63 particles with the image-screened repulsion 1/r − 1/√(r² + 1) in a periodic 2D cell

63 identical classical particles lie in a periodic cell of area 63, which is a square. They and their images interact by v(r) = 1/r − 1/√(r² + 1). Enclose e₀, the least value of the energy per particle e.

Bounds, including those on the frustration, are rounded outwards (lower ones down, upper ones up). Gaps come from the printed bounds.

The edges are 7.937, 7.937, and the wave exp(2πik·x) with indices (n₁ n₂) has k² = q/63, where q = n₁² + n₂². Take Ewald's split v = s + w with s = ∫ exp(−τr²) (1 − exp(−τ)) dτ/√(πτ) over τ > π, and let a hat denote the Fourier transform. Then e = b + ½ Σ s(r) + ½ Σ m ŵ(k). The first sum is over a particle's partners and images, averaged over particles, and the second over k ≠ 0, with m = |Σ exp(2πik·x)|²/3969. The constant is b = [ŵ(0) − w(0)]/2 = 1.64042. Both sums are nonnegative, so e₀ ≥ 1.6404.

A Bravais lattice fits if its reciprocal basis has integer indices with determinant ±63. The best found are:
basis | q | first three r (partners) | ½ Σ s | ½ Σ m ŵ | e, at most
(4 −7) (5 7) | 65, 74 | 1.016 (2), 1.084 (2), 1.134 (2) | 0.02027 | 0.01903 | 1.67972
(5 −6) (8 3) | 61, 73 | 0.984 (2), 1.076 (2), 1.195 (2) | 0.02212 | 0.02070 | 1.68324
(1 8) (8 1) | 65, 65 | 1.016 (4), 1.247 (2), 1.604 (2) | 0.022370 | 0.020934 | 1.68373
(3 7) (9 0) | 58, 81 | 0.959 (2), 1.134 (2), 1.162 (2) | 0.02336 | 0.02181 | 1.68559
None of 304 numerical descents beats the first.

Following Delsarte and Yudin, move a function g(x) = Σ g_k cos(2πk·x)/63 from the first sum to the second. Both stay nonnegative if g lies below s summed over images and g_k ≥ −ŵ(k), and the bound rises by [g₀ − g(0)]/2. Linear programs find g, and Taylor bounds on boxes prove the inequality. Gaps are relative to the 0.0393 between b and the upper bound. Unused waves have g_k = 0, so their ½ Σ m ŵ is dropped, which is listed for the best trial on the same scale. The relaxed (dual) optimum can give an unused wave an impossible m ≤ −0.002, and the first with k² < 5.5 is named.
q up to | waves | lower bound | gap | dropped | violated | seconds
20 | 68 | 1.6441 | 91% | 48% | m(4 3) = −0.36 | 0.1
41 | 136 | 1.6555 | 62% | 48% | m(6 3) = −0.38 | 0.2
68 | 220 | 1.6592 | 52% | 23% | m(6 6) = −0.023 | 0.6
137 | 436 | 1.67761 | 5.4% | under 0.1% | m(12 0) = −0.14 | 1.4
208 | 664 | 1.67813 | 4.0% | under 0.1% | m(13 7) = −0.074 | 1.8
317 | 996 | 1.67817 | 3.9% | under 0.1% | m(16 8) = −0.035 | 4.3
So 1.67817 ≤ e₀ ≤ 1.67972.

Some waves of the best certificate, with m averaged over those related by symmetry (uncertified; 0 means zero within the solvers' tolerance):
indices | number | q | k | ŵ | ŵ + g_k | m, relaxed | m, trial
(1 0) | 4 | 1 | 0.126 | 2.38 | 2.43 | 0 | 0
(1 1) | 4 | 2 | 0.178 | 1.85 | 1.90 | 0 | 0
(2 0) | 4 | 4 | 0.252 | 1.29 | 1.32 | 0 | 0
(5 5) | 4 | 50 | 0.891 | 0.0258 | 0.00973 | 0 | 0
(6 4) | 8 | 52 | 0.909 | 0.0226 | 0.00753 | 0 | 0
(7 2) | 8 | 53 | 0.917 | 0.0212 | 0.00653 | 0 | 0
(7 3) | 8 | 58 | 0.959 | 0.0153 | 0.0029 | 0 | 0
(6 5) | 8 | 61 | 0.984 | 0.0126 | 0.0016 | 0 | 0
(8 0) | 4 | 64 | 1.008 | 0.0104 | 0.00022 | 0 | 0
(7 4) | 8 | 65 | 1.016 | 0.00979 | 0.00039 | 0 | 0.25
(8 1) | 8 | 65 | 1.016 | 0.00979 | 0 | 0.0033 | 0
(8 2) | 8 | 68 | 1.039 | 0.00811 | 0 | 0.18 | 0
(6 6) | 4 | 72 | 1.069 | 0.00632 | 0 | 0.27 | 0
(8 3) | 8 | 73 | 1.076 | 0.00594 | 0 | 0.18 | 0
(7 5) | 8 | 74 | 1.084 | 0.00559 | 0 | 0.12 | 0.25
(8 4) | 8 | 80 | 1.127 | 0.00387 | 0 | 0.026 | 0
(9 0) | 4 | 81 | 1.134 | 0.00364 | 0 | 0.14 | 0.50
(9 1) | 8 | 82 | 1.141 | 0.00343 | 0 | 0.041 | 0
(7 6) | 8 | 85 | 1.162 | 0.00286 | 0.00044 | 0 | 0
(9 2) | 8 | 85 | 1.162 | 0.00286 | 9.5×10⁻⁵ | 0 | 0
Over all waves, and from unrounded values, the trial's ½ Σ (ŵ + g_k) m is 34% of the gap, with 26% from (7 4), and its pairs' s − g is the rest.

The infinite triangular crystal has e = 1.67780. This cell provably frustrates it, by between 0.00037 and 0.0020 per particle.